Do 3sσ and 4fσ cross in BHe⁶⁺?

An electron in ℝ³ has H = −½Δ − 5/r_A − 2/r_B in atomic units, with A and B fixed R apart. In ξ = (r_A+r_B)/R and η = (r_B−r_A)/R, the level 3sσ has axial angular momentum m = 0, 2 nodes in ξ and no node in η, and 4fσ has m = 0, no node in ξ and 3 nodes in η (the names are those of the united atom). Are their energies E(R) ever equal?

Bounds are rounded outwards (lower ones down, upper ones up). The column "apart by at least" and the percentage come from the printed bounds.

3sσ starts from charge 7's 3s as −49/18 + (980/81)R². At large R, 3sσ becomes A's n = 3 parabolic state with n₁ = 2, n₂ = 0, at −25/18. There it is about −25/18 − 2/R + 18/(5R²).
4fσ starts from charge 7's 4f as −49/32 − (7/144)R². 1sσ, 2pσ, 3dσ and 4fσ never cross, so at large R they end at −25/2 (n = 1 on A), −25/8 (n = 2 on A), −2 (n = 1 on B) and −25/18 (n = 3 on A), 4fσ with parabolic numbers n₁ = 0, n₂ = 2. There it is about −25/18 − 2/R − 18/(5R²).
These series put 3sσ lower at small R and 4fσ lower at large R.

With E = −2p²/R², 2r_Ar_B(H−E) is the sum of X = −∂(ξ²−1)∂ + p²(ξ²−1) − 7Rξ on ξ > 1 and Y = −∂(1−η²)∂ + p²(1−η²) − 3Rη on |η| < 1. 3sσ pairs X's third eigenvalue α with Y's lowest β, and 4fσ the lowest with the fourth. As α + β grows with p and vanishes at the level, a level is above a trial energy exactly when its α + β > 0 there. On Laguerre and Legendre series, X and Y are diagonal plus a sum of squares. Dropping the squares beyond a cut gives exact floors under α and β, and zeroing the coefficients beyond it gives ceilings.
At R = 1.7 and p = 1.65, 3sσ has α ≤ 0.6 and β ≤ −1.3, so α + β ≤ −0.7; 4fσ has α ≥ −12.9 and β ≥ 13.6, so α + β ≥ 0.7. So 3sσ < −2(1.65/1.7)² < 4fσ.
At R = 3 and p = 3, 3sσ has α ≥ 5 and β ≥ −3, so α + β ≥ 2; 4fσ has α ≤ −18.1 and β ≤ 17.4, so α + β ≤ −0.7. So 4fσ < −2(3/3)² < 3sσ.
Hence they cross between 1.7 and 3. At 3, cuts at N Laguerre and L Legendre terms give:
N | L | 4fσ | 3sσ | apart by at least | time
4 | 5 | [−2.44, −2.02] | [−1.82, −1.80] | 0.2 | 5 ms
4 | 7 | [−2.185, −2.148] | [−1.808, −1.807] | 0.34 | 5 ms

Bisecting [1.7, 3], with cuts that enclose each level to 1/30 of their difference before rounding:
R | 3sσ | 4fσ | lower | N, L (each the larger of the two levels')
2.5 | [−1.86, −1.85] | [−2.04, −2.03] | 4fσ | 4, 8
2 | [−1.923, −1.921] | [−1.845, −1.843] | 3sσ | 4, 8
2.2 | [−1.895, −1.893] | [−1.924, −1.923] | 4fσ | 4, 8
2.1 | [−1.908, −1.907] | [−1.884, −1.883] | 3sσ | 4, 8
2.15 | [−1.9005, −1.9004] | [−1.9036, −1.9035] | 4fσ | 5, 9
2.12 | [−1.905, −1.904] | [−1.892, −1.891] | 3sσ | 5, 8
2.14 | [−1.9019, −1.9018] | [−1.8997, −1.8996] | 3sσ | 5, 9
2.145 | [−1.90116, −1.90114] | [−1.90161, −1.90159] | 4fσ | 6, 9
A crossing lies in [2.14, 2.145], a range of 0.23%. The product RE falls as R grows, by the virial theorem, so the energy there is between 2.145×(−1.9012)/2.14 ≥ −1.9057 and 2.14×(−1.9018)/2.145 ≤ −1.8973, using long cuts for 3sσ's floor at 2.145 and its ceiling at 2.14.

There, uncertified, 3sσ has kinetic energy 1.61, ⟨ξ⟩ = 2.05 and ⟨η⟩ = 0.79 in its eigenfunctions of X and Y, and 4fσ has 2.75, 1.54 and −0.12, so the slopes differ by 1.14/2.14 ≈ 0.53. Both have m = 0, yet the non-crossing rule fails, because α is a further conserved quantity: about 1.75 for 3sσ and −14.6 for 4fσ.

Since RE falls, on a stretch [x, y] the difference 3sσ − 4fσ is at least (y × 3sσ's floor at y − x × 4fσ's ceiling at x)/y:
on [4, 5], (4×2.15 − 5×1.69)/5 ≥ 0.0300;
on [3.24, 4], (3.24×2.17 − 4×1.74)/4 ≥ 0.0177;
on [3, 3.24], (3×2.15 − 3.24×1.79)/3.24 ≥ 0.200.
That excludes a crossing from 3 to 5.